Building Bazley's bound for ¹Σ⁺, ³Σ⁺ and ³Π in LiHeH⁴⁺ (line with spacings R and 5R/4, R = 1.25 bohr)

Two electrons move in the continuum around fixed nuclei: He, Li and H lie on a line in that order, with spacings R and 5R/4, where R = 1.25. In atomic units Ĥ = h₁ + h₂ + 1/r₁₂, with h = −∇²/2 − 2/r_He − 3/r_Li − 1/r_H. Energies omit the nuclear repulsion, 6/1.25 + 3/1.5625 + 2/2.8125 ≈ 7.431. The point group is C∞v, of whose rotations about the z axis only multiples of 45° are used to sort the states. In each of the sectors ¹Σ⁺ (totally symmetric), ³Σ⁺ and ³Π (transforming like x), the levels are E₀ ≤ E₁ ≤ …, with each multiplet counted once. Which configurations carry the lower bound on E₀?

Bounds are rounded outwards (lower ones down, upper ones up). Gaps and percentages come from the printed numbers.

The states of h below −0.87 are counted by the eigenvalues above 1 of its Birman–Schwinger kernel. Expanding that in 1950 Sturmians, with a bound on the rest, shows that eigenvalue number 31 is at most 0.976, so there are only 30: 10×σ + 6×π + 3×δ + φ. Gaussian orbitals |i⟩ approximate those, and 3×σ + 2×π more, marked °, allow for correlation. Bounds on their residuals prove h ≥ Σ eᵢ|i⟩⟨i| − 0.87(1 − P), where P projects on all 37. These are the main ones used below, with their radius about the centre of charge, their mean inverse distance from each kind of centre (which shows where they sit) and their e:

orbital | √⟨r²⟩ | ⟨1/r_He⟩ | ⟨1/r_Li⟩ | ⟨1/r_H⟩ | e
1σ | 0.603 | 0.89 | 2.93 | 0.62 | −6.790
2σ | 1.23 | 2.09 | 1.03 | 0.42 | −4.443
3σ | 1.71 | 0.48 | 0.90 | 1.22 | −2.963
1π | 1.39 | 0.72 | 0.92 | 0.50 | −2.898
4σ | 1.9 | 0.70 | 0.70 | 0.56 | −2.194
2π | 2.1 | 0.61 | 0.59 | 0.51 | −1.899
5σ | 2.4 | 0.73 | 0.60 | 0.37 | −1.883
3π | 2.9 | 0.41 | 0.51 | 0.37 | −1.521
6σ | 3.0 | 0.41 | 0.56 | 0.58 | −1.512
9σ | 4.3 | 0.38 | 0.34 | 0.24 | −1.057
6π | 5.0 | 0.26 | 0.31 | 0.24 | −0.920
10σ | 5.1 | 0.25 | 0.32 | 0.32 | −0.904
11σ° | 2.4 | 0.80 | 1.17 | 1.28 | −0.619
8π° | 2.3 | 0.63 | 1.41 | 0.49 | −0.075
13σ° | 2.2 | 0.60 | 2.43 | 0.64 | 0.035

Without repulsion a configuration has its bare energy, the sum of its e. A state with an electron outside P is only known to lie above −6.790 − 0.87 = −7.660, a ceiling on every bound from these orbitals. Bazley's projection restores part of the repulsion: by Cauchy–Schwarz, 1/r₁₂ is at least the operator that is (Q r₁₂ Q)⁻¹ on a set Q of configurations and 0 elsewhere, so that replacement lowers every level. A bound is set either by an eigenvalue of the matrix inside Q or by something left outside. Q starts from the lowest configuration. Each later step adds the lowest one outside if that holds the bound down, and otherwise the one that gains most at that step. The first few give a certificate: with their bare energies D on a diagonal and a rounded matrix M ≥ Q r₁₂ Q, completing squares in D + M⁻¹ − x leaves as many negative ones as there are eigenvalues below x. That is done with the exact M⁻¹ and shown rounded, without terms under 0.0005, and rounding M and x can leave it a little below the table's row for the same configurations. The conclusions use each table's last row, and not these short certificates.

¹Σ⁺ has 13·14/2 (σ⊗σ) + 8·9/2 (π⊗π) + 3·4/2 (δ⊗δ) + 1·2/2 (φ⊗φ) = 134 configurations. From above, 256 correlated Gaussians give −11.9285, which leaves 1.6515 to recover from bare (1σ)².

added to Q | its bare energy | bound set by | E₀ ≥ | recovered
(1σ)² | −6.790 − 6.790 = −13.580 | Q's matrix | −12.255 | 80.2%
1σ 3σ | −6.790 − 2.963 = −9.753 | Q's matrix | −12.224 | 82.1%
1σ 2σ | −6.790 − 4.443 = −11.233 | Q's matrix | −12.202 | 83.4%
1σ 13σ° | −6.790 + 0.035 = −6.755 | Q's matrix | −12.185 | 84.5%
1σ 6σ | −6.790 − 1.512 = −8.302 | Q's matrix | −12.169 | 85.4%
1σ 10σ | −6.790 − 0.904 = −7.694 | Q's matrix | −12.152 | 86.5%
1σ 4σ | −6.790 − 2.194 = −8.984 | Q's matrix | −12.140 | 87.2%
all 134 |  | Q's matrix | −12.052 | 92.5%

For the first three, with x = −12.205:

rows of M | rows of M⁻¹, to four decimals | diagonal of D + M⁻¹ − x
0.756  −0.187  −0.170 | 1.4035  0.1561  0.1875 | 0.0285
−0.187  1.620  0.051 | 0.1561  0.6355  −0.0048 | 3.0875
−0.170  0.051  1.230 | 0.1875  −0.0048  0.8391 | 1.8111

The quadratic form is about 3.087(v₂ + 0.051v₁ − 0.002v₃)² + 1.811(v₃ + 0.104v₁)² + 0.0012v₁². Outside Q nothing is below 1σ 4σ at −8.984, so E₀ ≥ −12.205, against the table's −12.202.

³Σ⁺ has 13·12/2 (σ⊗σ) + 8·7/2 (π⊗π) + 3·2/2 (δ⊗δ) = 109 configurations. From above, 256 correlated Gaussians give −10.4478, which leaves 0.7852 to recover from bare 1σ 2σ.

added to Q | its bare energy | bound set by | E₀ ≥ | recovered
1σ 2σ | −6.790 − 4.443 = −11.233 | Q's matrix | −10.527 | 89.9%
1σ 5σ | −6.790 − 1.883 = −8.673 | Q's matrix | −10.515 | 91.4%
2σ 3σ | −4.443 − 2.963 = −7.406 | Q's matrix | −10.506 | 92.6%
2σ 6σ | −4.443 − 1.512 = −5.955 | Q's matrix | −10.503 | 93.0%
2σ 13σ° | −4.443 + 0.035 = −4.408 | Q's matrix | −10.500 | 93.4%
1σ 9σ | −6.790 − 1.057 = −7.847 | Q's matrix | −10.497 | 93.7%
1σ 11σ° | −6.790 − 0.619 = −7.409 | Q's matrix | −10.493 | 94.2%
all 109 |  | Q's matrix | −10.472 | 96.9%

For the first three, with x = −10.507:

rows of M | rows of M⁻¹, to four decimals | diagonal of D + M⁻¹ − x
1.416  −0.263  −0.221 | 0.7307  0.0784  0.0636 | 0.0047
−0.263  2.393  0.070 | 0.0784  0.4267  −0.0051 | 2.2607
−0.221  0.070  2.452 | 0.0636  −0.0051  0.4137 | 3.5147

The quadratic form is about 3.515(v₃ + 0.018v₁ − 0.001v₂)² + 2.261(v₂ + 0.035v₁)² + 0.0008v₁². Outside Q nothing is below 1σ 3σ at −9.753, so E₀ ≥ −10.507, against the table's −10.506.

³Π has 13·8 (σ⊗π) + 8·3 (π⊗δ) + 3·1 (δ⊗φ) = 131 configurations. From above, 256 correlated Gaussians give −8.9254, which leaves 0.7626 to recover from bare 1σ 1π.

added to Q | its bare energy | bound set by | E₀ ≥ | recovered
1σ 1π | −6.790 − 2.898 = −9.688 | Q's matrix | −9.007 | 89.3%
1σ 3π | −6.790 − 1.521 = −8.311 | Q's matrix | −8.990 | 91.5%
1σ 8π° | −6.790 − 0.075 = −6.865 | Q's matrix | −8.984 | 92.3%
1σ 6π | −6.790 − 0.920 = −7.710 | Q's matrix | −8.975 | 93.5%
3σ 1π | −2.963 − 2.898 = −5.861 | Q's matrix | −8.970 | 94.2%
1π 4σ | −2.898 − 2.194 = −5.092 | Q's matrix | −8.968 | 94.4%
2σ 2π | −4.443 − 1.899 = −6.342 | Q's matrix | −8.965 | 94.8%
all 131 |  | Q's matrix | −8.943 | 97.7%

For the first three, with x = −8.985:

rows of M | rows of M⁻¹, to four decimals | diagonal of D + M⁻¹ − x
1.469  −0.389  −0.139 | 0.7179  0.1117  0.0801 | 0.0149
−0.389  2.782  −0.392 | 0.1117  0.3882  0.0935 | 1.0622
−0.139  −0.392  1.793 | 0.0801  0.0935  0.5844 | 2.7044

The quadratic form is about 2.704(v₃ + 0.030v₁ + 0.035v₂)² + 1.059(v₂ + 0.103v₁)² + 0.0013v₁². Outside Q nothing is below 1σ 2π at −8.689, so E₀ ≥ −8.985, against the table's −8.984.

Taking out of the full Q every configuration with an orbital of one symmetry lowers the bounds by:

orbitals | ¹Σ⁺ | ³Σ⁺ | ³Π
σ | 1.528 (to bare (1σ)²) | 0.761 (to bare 1σ 2σ) | 0.745 (to bare 1σ 1π)
π | 0.037 | 0.005 | 0.745 (to bare 1σ 1π)
δ | under 0.001 | under 0.001 | 0.003
φ | under 0.001 | unused | under 0.001

The full bounds took 39 s. In the vector that attains each (uncertified), the slack comes from the projected repulsion and from replacing h by e. Those two parts reach from the unrounded bound up to that vector's own true energy, and so need not add up to the gap to the Gaussians' upper bound. That gap is also given relative to the ionization energy (the ion's ground energy, from a separate trial function, less this level's upper bound: −6.788 + 11.928 = 5.140 for ¹Σ⁺, −6.788 + 10.447 = 3.659 for ³Σ⁺, −6.788 + 8.925 = 2.137 for ³Π).

sector | leading weights | true − projected repulsion | ⟨h₁ + h₂⟩ − bare | gap
¹Σ⁺ | (1σ)² 0.971, 1σ 2σ 0.017, 1σ 3σ 0.0060 | 1.5649 − 1.4313 = 0.1336 | 0.0087 | 0.1235 (2.4%)
³Σ⁺ | 1σ 2σ 0.996, 1σ 5σ 0.0021, 2σ 3σ 0.00065 | 0.7684 − 0.7483 = 0.0201 | 0.0060 | 0.0242 (0.66%)
³Π | 1σ 1π 0.977, 1σ 3π 0.017, 1σ 8π° 0.0015 | 0.7240 − 0.7088 = 0.0152 | 0.0050 | 0.0176 (0.82%)